Two-photon Rabi model: can a converged truncation be trusted?

A doublet (σz = ±1, σ₊ = σ₋† = |↑⟩⟨↓|) couples to an untruncated oscillator a. In units of a's quantum,
H = a†a + 6σz + 0.52(a² + a†²)(σ₊ + σ₋).
Among the states that H connects to |1,↓⟩ (one quantum), the lowest level seems to settle when a few are kept. Is that plateau the sector's ground energy?

Bounds are rounded outwards (lower ones down, upper ones up).

a²σ₊ annihilates |1,↓⟩, and a†²σ₊ and a†²σ₋ alternately generate |1,↓⟩, |3,↑⟩, |5,↓⟩, |7,↑⟩, |9,↓⟩, …. In this chain d(n) = ⟨n|H|n⟩ and β(n) = ⟨n−1|H|n⟩², counting sites from 0.
|4j+1,↓⟩: d(2j) = (4j+1) − 6 = 4j − 5, β(2j) = 0.2704(4j+1)(4j).
|4j+3,↑⟩: d(2j+1) = (4j+3) + 6 = 4j + 9, β(2j+1) = 0.2704(4j+3)(4j+2).
Thus d = −5, 9, −1, 13, 3, 17, 7, 21, … and β = 0, 1.6224, 5.408, 11.3568, 19.4688, 29.744, 42.1824, 56.784, ….

Cut after sites 1, 2, 3, 4, 6 and 8, the chain gives the upper bounds −5.1149420, −5.1265911, −5.1289167, −5.1293542, −5.1294871 and −5.1294967.

Further along, a flat wave of alternating sign has about this energy:
n | (d(n) + d(n+1))/2 | β(n+1) | β(n+2) | mean d minus both √β
2 | 6 | 11.3568 | 19.4688 | −1.78
4 | 10 | 29.744 | 42.1824 | −1.95
10 | 22 | 136.8224 | 162.24 | −2.43
20 | 42 | 488.3424 | 535.392 | −3.24
40 | 82 | 1840.3424 | 1930.656 | −4.84
100 | 202 | 11088.0224 | 11308.128 | −9.64
200 | 402 | 43806.4224 | 44242.848 | −17.6
400 | 802 | 174139.2224 | 175008.288 | −33.6

Far out, d grows as 4j and √β as 2.08j. Put the amplitudes 1, −1, … on the 40 sites from n = 2j, which have 39 links between them. The energy is (Σd − 2Σ√β)/40:
j | Σd | Σ√β ≥ | energy ≤
10 | 3200 | 1632.5 | −1.6
50 | 9600 | 4877.32 | −3.8
100 | 17600 | 8933.33 | −6.6
200 | 33600 | 17045.33 | −12.2
1000 | 161600 | 81941.33 | −57.0
Its leading term is (4 − 78·2.08/40)j ≈ −0.0560j, which tends to −∞. So H has no lower bound in this sector, and −5.1294967 is not a ground-state energy.

Longer cuts give −5.1294978 after site 60, −6.76 after site 100 and −14 after site 200.